Casimir bounds for Mn₁₀Fe₅ as a tube of 3 stacked pentagons

Sites 1…5, 11…15 are Mn²⁺ (s = 5/2); sites 6…10 are Fe³⁺ (s = 5/2). H = Σ J Sᵢ·Sⱼ over 25 bonds (model values, cm⁻¹):
J = 60 on 6–7, 6–10, 7–8, 8–9, 9–10
J = 20 on 6–11, 7–12, 8–13, 9–14, 10–15
J = 10 on 1–6, 2–7, 3–8, 4–9, 5–10
J = 3 on 1–2, 1–5, 2–3, 3–4, 4–5, 11–12, 11–15, 12–13, 13–14, 14–15
Bound E₀, the lowest of its 4.7×10¹¹ energies, by splitting H into solvable pieces.

Bounds, including those in the coupled state's steps, are rounded outwards (lower ones down, upper ones up). Gaps, the slack and its shares come from the printed numbers.

If H is a sum of pieces, E₀ is at least the sum of their lowest eigenvalues. S(A) sums the spins on the sites A, so S(A)² = Σ s(s+1) + 2Σ Sᵢ·Sⱼ. Two such spins of sizes a and b, coupled to c (written a ⊗ b → c), have S(A)·S(B) = [c(c+1) − a(a+1) − b(b+1)]/2. Images are under the 10 symmetries generated by (2 5)(3 4)(7 10)(8 9)(12 15)(13 14) and (1 2 3 4 5)(6 7 8 9 10)(11 12 13 14 15).

Minimizing each bond, E₀ ≥ −10×3×(5/2)×(5/2 + 1) − 5×10×(5/2)×(5/2 + 1) − 5×60×(5/2)×(5/2 + 1) − 5×20×(5/2)×(5/2 + 1) = −4200. That would need S₆·S(1,7,10,11) = −4×8.75 = −35, below its minimum −27.5.

A star is a site with some of its neighbours. A linear program shares the couplings among stars:
  10 S₆·S(1,7,10) ≥ −10×(5/2)×(15/2 + 1) = −212.5; likewise S₇·S(2,6,8), S₈·S(3,7,9), S₉·S(4,8,10) and S₁₀·S(5,6,9)
  20 S₆·S(7,10,11) ≥ −20×(5/2)×(15/2 + 1) = −425; likewise S₇·S(6,8,12), S₈·S(7,9,13), S₉·S(8,10,14) and S₁₀·S(6,9,15)
  1.5 S₁·S(2,5) ≥ −1.5×(5/2)×(5 + 1) = −22.5; likewise S₂·S(1,3), S₃·S(2,4), S₄·S(3,5) and S₅·S(1,4)
  1.5 S₁₁·S(12,15) ≥ −1.5×(5/2)×(5 + 1) = −22.5; likewise S₁₂·S(11,13), S₁₃·S(12,14), S₁₄·S(13,15) and S₁₅·S(11,14)
Pairs in several pieces get their full J: 2×1.5 = 3 on 1–2, 11–12; 2×20 + 2×10 = 60 on 6–7 (and pairs equivalent by symmetry). So E₀ ≥ −5×212.5 − 5×425 − 5×22.5 − 5×22.5 = −3412.5. Bicliques such as S(1,7)·S(2,6) gain nothing.

S(A)², S(B)² and S(A)·S(B) commute, so mixed pieces are solvable too, bonded or not:
  −3 S(6,7,8)·S(9,10,12) + 4.5 S(6,7,8)² + 0.3 S(9,10,12)² is least at 5/2 ⊗ 15/2 → 10: −3×18.75 + 4.5×8.75 + 0.3×63.75 = 2.25 [5 images]
  10 S₆·S(1,7,10,11) + 1.2 S(1,7,10,11)² is least at 5/2 ⊗ 10 → 15/2: 10×(−27.5) + 1.2×110 = −143 [5 images]
  −0.6 S(6,7)·S(8,9,13) + 0.7 S(6,7)² + 0.1 S(8,9,13)² is least at 0 ⊗ 1/2 → 1/2: −0.6×0 + 0.7×0 + 0.1×0.75 = 0.075 [10 images]
  12.6 S₆·S(7,10,11) + 2.1 S(7,10,11)² is least at 5/2 ⊗ 15/2 → 5: 12.6×(−21.25) + 2.1×63.75 = −133.875 [5 images]
  3 S₁·S₂ ≥ −3×(5/2)×(5/2 + 1) = −26.25; likewise S₁·S₅, S₂·S₃, S₃·S₄ and S₄·S₅
  −2.4 S₁·S₇ ≥ −2.4×(5/2)×(5/2) = −15; likewise S₁·S₁₀, S₂·S₆, S₂·S₈, S₃·S₇, S₃·S₉, S₄·S₈, S₄·S₁₀, S₅·S₆ and S₅·S₉
  −2.4 S₁·S₁₁ ≥ −2.4×(5/2)×(5/2) = −15; likewise S₂·S₁₂, S₃·S₁₃, S₄·S₁₄ and S₅·S₁₅
  0.2 S₆·S₇ ≥ −0.2×(5/2)×(5/2 + 1) = −1.75; likewise S₆·S₁₀, S₇·S₈, S₈·S₉ and S₉·S₁₀
  −3.2 S₆·S₁₂ ≥ −3.2×(5/2)×(5/2) = −20; likewise S₆·S₁₅, S₇·S₁₁, S₇·S₁₃, S₈·S₁₂, S₈·S₁₄, S₉·S₁₃, S₉·S₁₅, S₁₀·S₁₁ and S₁₀·S₁₄
  3 S₁₁·S₁₂ ≥ −3×(5/2)×(5/2 + 1) = −26.25; likewise S₁₁·S₁₅, S₁₂·S₁₃, S₁₃·S₁₄ and S₁₄·S₁₅
Pairs in several pieces get their full J: 2.4 − 2.4 = 0 on 1–7, 1–11; 2×12.6 + 2×10 + 2×9 + 2×1.4 + 0.6 + 3×0.2 − 2×0.6 − 2×3 = 60 on 6–7; 9 + 4.2 + 2.4 − 6×0.6 − 4×3 = 0 on 6–8; 12.6 + 10 + 2×0.2 − 3 = 20 on 6–11; 4.2 + 2.4 + 0.2 − 0.6 − 3 − 3.2 = 0 on 6–12; 0.6 − 0.6 = 0 on 6–13 (and pairs equivalent by symmetry). Subtract the squares' s(s+1) terms, 144.5×8.75 = 1264.375. So E₀ ≥ 5×2.25 − 5×143 + 10×0.075 − 5×133.875 − 5×26.25 − 10×15 − 5×15 − 5×1.75 − 10×20 − 5×26.25 − 1264.375 = −3333.

Any state's mean energy bounds E₀ from above. A collinear state with 2, 4, 6, 8, 10, 12, 14 down frustrates 1–5, 6–10, 11–15 and gives −4×375 − 5×125 − 5×62.5 − 8×18.75 + 2×18.75 + 375 = −2175. In a coupled state Sᵢ acts as gᵢS(A) (projection theorem), with g = 1 at first. Joining A to B adds the energy K times the product S(A)·S(B), where K = Σ J gᵢgⱼ over the bonds between them:
  Align S(1,7) to 5: g = 1/2.
  Align S(2,12) to 5: g = 1/2.
  Align S(3,13) to 5: g = 1/2.
  Align S(4,8,14) to 15/2: g = 1/3.
  Align S(5,6,15) to 15/2: g = 1/3.
  Align S(10,11) to 5: g = 1/2.
  S(4,8,14) with S₉, 15/2 ⊗ 5/2 → 5: product (30 − 63.75 − 8.75)/2 = −21.25, K = 10×(1/3) + 60×(1/3) + 20×(1/3) = 30, energy −637.5; g scales by (63.75 − 21.25)/30 = 17/12 and −5/12.
  S(5,6,15) with S(10,11), 15/2 ⊗ 5 → 5/2: product (8.75 − 63.75 − 30)/2 = −42.5, K = 10×(1/3)×(1/2) + 60×(1/3)×(1/2) + 2×20×(1/3)×(1/2) + 3×(1/3)×(1/2) = 113/6, energy −9605/12; g scales by (63.75 − 42.5)/8.75 = 17/7 and −10/7.
  S(1,7) with S(5,6,10,11,15), 5 ⊗ 5/2 → 5/2: product (8.75 − 30 − 8.75)/2 = −15, K = 3×(1/2)×(17/21) + 10×(1/2)×(17/21) + 60×(1/2)×(17/21) = 1241/42, energy −6205/14; g scales by (30 − 15)/8.75 = 12/7 and −5/7.
  S(2,12) with S(4,8,9,14), 5 ⊗ 5 → 10: product (110 − 30 − 30)/2 = 25, K = 0, energy 0; g scales by 1/2 and 1/2.
  S(1,5,6,7,10,11,15) with S(2,4,8,9,12,14), 5/2 ⊗ 10 → 15/2: product (63.75 − 8.75 − 110)/2 = −27.5, K = 3×(1/4)×(6/7) + 2×3×(−85/147)×(17/72) + 10×(1/4)×(6/7) + 60×(17/72)×(6/7) + 20×(1/4)×(6/7) + 60×(−5/24)×(25/49) + 3×(1/4)×(25/49) = 10937/882, energy < −341.0; g scales by (8.75 − 27.5)/63.75 = −5/17 and 22/17.
  S(1,2,4…12,14,15) with S(3,13), 15/2 ⊗ 5 → 5/2: product (8.75 − 63.75 − 30)/2 = −42.5, K = 2×3×(11/34)×(1/2) + 2×3×(11/36)×(1/2) + 10×(11/36)×(1/2) + 20×(11/36)×(1/2) = 110/17, energy −275.
So E₀ ≤ −637.5 − 9605/12 − 6205/14 − 341.0 − 275 < −2497.1, with S = 5/2.

method | certified E₀ | relative gap to −2891.2
25 bonds | ≥ −4200.0 | 45%
+ 95 stars | ≥ −3412.5 | 18%
+ 10 bicliques | ≥ −3412.5 | 18%
65 pieces as above | ≥ −3333.0 | 15%
best mixed pieces found on pairs, ≤ 6 connected sites, stars or bicliques (0.2 s) | ≥ −3153.7 | 9.1%
SDP, ⟨O†O⟩ ≥ 0 for O linear in the spins (15 moments, <0.1 s) | ≥ −3648.6 | 26%
SDP, O quadratic (618 moments, 0.9 s) | ≥ −2931.0 | 1.4%
collinear | ≤ −2175.0 | 25%
coupled | ≤ −2497.1 | 14%
matrix-product state (80 multiplets kept, S = 1/2, 13 s) | ≤ −2891.2 | 0

Uncertified ⟨Sᵢ·Sⱼ⟩, averaged over images, in the matrix-product state (coupled state in brackets): −5.72 (−4.32) on 1–2, −6.24 (−6.52) on 1–6, −5.79 (−4.58) on 6–7, −6.73 (−6.73) on 6–11, −5.56 (−4.04) on 11–12. The last split's slack, −2891.2 + 3333 = 441.8, divides among its pieces by how far their means in that state (from unrounded correlations) exceed their minima:
piece | mean | minimum | share with images
−3 S(6,7,8)·S(9,10,12) + 4.5 S(6,7,8)² + 0.3 S(9,10,12)² | 36 | 2.25 | 38%
3 S₁₁·S₁₂ | −16.7 | −26.25 | 11%
3 S₁·S₂ | −17.2 | −26.25 | 10%
−3.2 S₆·S₁₂ | −15.7 | −20 | 10%
12.6 S₆·S(7,10,11) + 2.1 S(7,10,11)² | −126.4 | −133.875 | 8%
−2.4 S₁·S₇ | −11.5 | −15 | 8%
−0.6 S(6,7)·S(8,9,13) + 0.7 S(6,7)² + 0.1 S(8,9,13)² | 3.5 | 0.075 | 8%
10 S₆·S(1,7,10,11) + 1.2 S(1,7,10,11)² | −137.6 | −143 | 6%
0.2 S₆·S₇ | −1.2 | −1.75 | 1%
−2.4 S₁·S₁₁ | −14.8 | −15 | <0.5%